A random-field ferromagnet on the simple cubic lattice, repeating every 27 sites

The infinite simple cubic lattice consists of the integer points (x, y, z), with metric R² = x² + y² + z². Spins σ = ±1 have H = −Σ J σσ′ − Σ η σ, with bonds on the pairs at R² = 1. The couplings have periods (3,0,0), (0,3,0) and (0,0,3). A cell's sites are a (0,0,0), b (1,0,0), c (2,0,0), d (0,1,0), e (1,1,0), f (2,1,0), g (0,2,0), h (1,2,0), i (2,2,0), j (0,0,1), k (1,0,1), l (2,0,1), m (0,1,1), n (1,1,1), o (2,1,1), p (0,2,1), q (1,2,1), r (2,2,1), s (0,0,2), t (1,0,2), u (2,0,2), v (0,1,2), w (1,1,2), x (2,1,2), y (0,2,2), z (1,2,2), A (2,2,2). Two letters name a bond, which may cross into the next cell. Unless listed, J = 1 and η = 0.

Sample 1: η = 1 on a; η = −2 on v; η = 2 on t; η = −4 on d; η = 6 on q, r.
Sample 2: η = −1 on h, u, y; η = −2 on d; η = 2 on r, s; η = −3 on c, v; η = −4 on g, i, t; η = 4 on f, j, l; η = −5 on e, q, w; η = −6 on b, k; η = 6 on m, o.
Sample 3: η = −1 on z; η = 1 on a; η = −2 on b; η = 2 on p, s; η = −3 on i; η = 3 on m, t; η = −4 on o; η = −5 on k; η = 5 on u; η = −6 on c; η = 6 on r.
Sample 4: η = −1 on r, v; η = 1 on m, w; η = 2 on g, h, i, j, k, s; η = −3 on f, l; η = −4 on o, q, x; η = 5 on c, n, u, A; η = 6 on d.

Bound each sample's ground-state energy per cell, E₀, over all configurations of the infinite lattice.

Per cell, E = −S + 2W, where S is the sum of the strengths |J| and |η|, and W is that sum over the broken (positive) terms. A path of bonds between opposite fields, written [a…b], must break a bond or an end's field. If such paths are weighted so that those through each term add to at most its strength, their total weight is at most W. Those tried here repeat no letter and have at most 6 terms.

Sample 1 has S = 102. Its shortest candidate has 3 terms ([ad]), and the best weights give W ≥ 1. Breaking ad in every cell would pay for it, but gives [asv] no break. Allowing up to 4, 5 terms (6, 52 candidates) gives 3, 6.
The certificate puts weight 1 on [ad], [twv], [tsv], [dgir], [dehq], [dfor]. So E₀ ≥ −102 + 2·6 = −90.
Setting σ = +1 on the whole cell breaks d, v (a single letter is a field), so W = 6 and E₀ = −90. The shortest paths proved 17% of W.

Sample 2 has S = 159. Its shortest candidates have 3 terms ([cf], [cl], [df], [dm], [ef], [fi], [ir], [jk], [kl], [lu], [mv], [qr], [st], [su], [sv], [sy]), and the best weights give W ≥ 14. Breaking cf, cl, df, dm, ef, fi, ir, jk, kl, lu, mv, qr, s in every cell would pay for these, but gives [baj] no break. Allowing up to 4 terms (124 candidates) gives 24.
The certificate puts weight 1 on [cl], [cf], [dm], [ef], [fi], [jk], [kl], [lu], [mv], [st], [baj], [dfo], [enm], [fxv], [gpr], [gys], [iro], [iAr], [jsv], [jpq], [lrq], [mpy], [oxw], [onq]. So E₀ ≥ −159 + 2·24 = −111.
Setting σ = +1 only on j, l, m, o, r breaks aj, cl, dm, fo, ir, jk, jp, js, kl, lu, mn, mp, mv, no, ox, pr, qr, rA, f, s, so W = 24 and E₀ = −111. The shortest paths proved 58% of W.

Sample 3 has S = 124. Its shortest candidates have 3 terms ([ab], [ac], [bt], [cu], [ir], [kt], [mo], [or], [tz]), and the best weights give W ≥ 8. Breaking bt, cu, ir, kt, mo, or, tz, a in every cell would pay for these, but gives [bas] no break. Allowing up to 4, 5 terms (58, 292 candidates) gives 17, 21.
The certificate puts weight 1 on [bt], [cu], [ir], [mo], [or], [tz], [abc], [cas], [igp], [ktu], [knm], [klu], [kjp], [oxu], [olr], [bewt], [cljs], [cfdm], [ciAu], [ihqr], [kqpr]. So E₀ ≥ −124 + 2·21 = −82.
Setting σ = +1 on the whole cell breaks b, c, i, k, o, z, so W = 21 and E₀ = −82. The shortest paths proved 38% of W.

Sample 4 has S = 141. Its shortest candidates have 3 terms ([cf], [cl], [df], [dv], [fi], [hq], [ir], [jl], [kl], [kq], [lu], [mo], [mv], [no], [nq], [rA], [sv], [ux], [vw], [wx], [xA]), and the best weights give W ≥ 16. Breaking cf, df, fi, hq, kq, mo, no, nq, ux, wx, xA, l, r, v in every cell would pay for these, but gives [clo] no break. Allowing up to 4 terms (132 candidates) gives 20.
The certificate puts weight 1 on [cl], [cf], [df], [fi], [hq], [ir], [jl], [kq], [lu], [mo], [nq], [no], [sv], [ux], [wx], [xA], [dvx], [klo], [orA], [qzA]. So E₀ ≥ −141 + 2·20 = −101.
Setting σ = +1 on the whole cell breaks f, l, o, q, r, v, x, so W = 20 and E₀ = −101. The shortest paths proved 80% of W.

All this took 0.2 s, with the cell's paths already listed.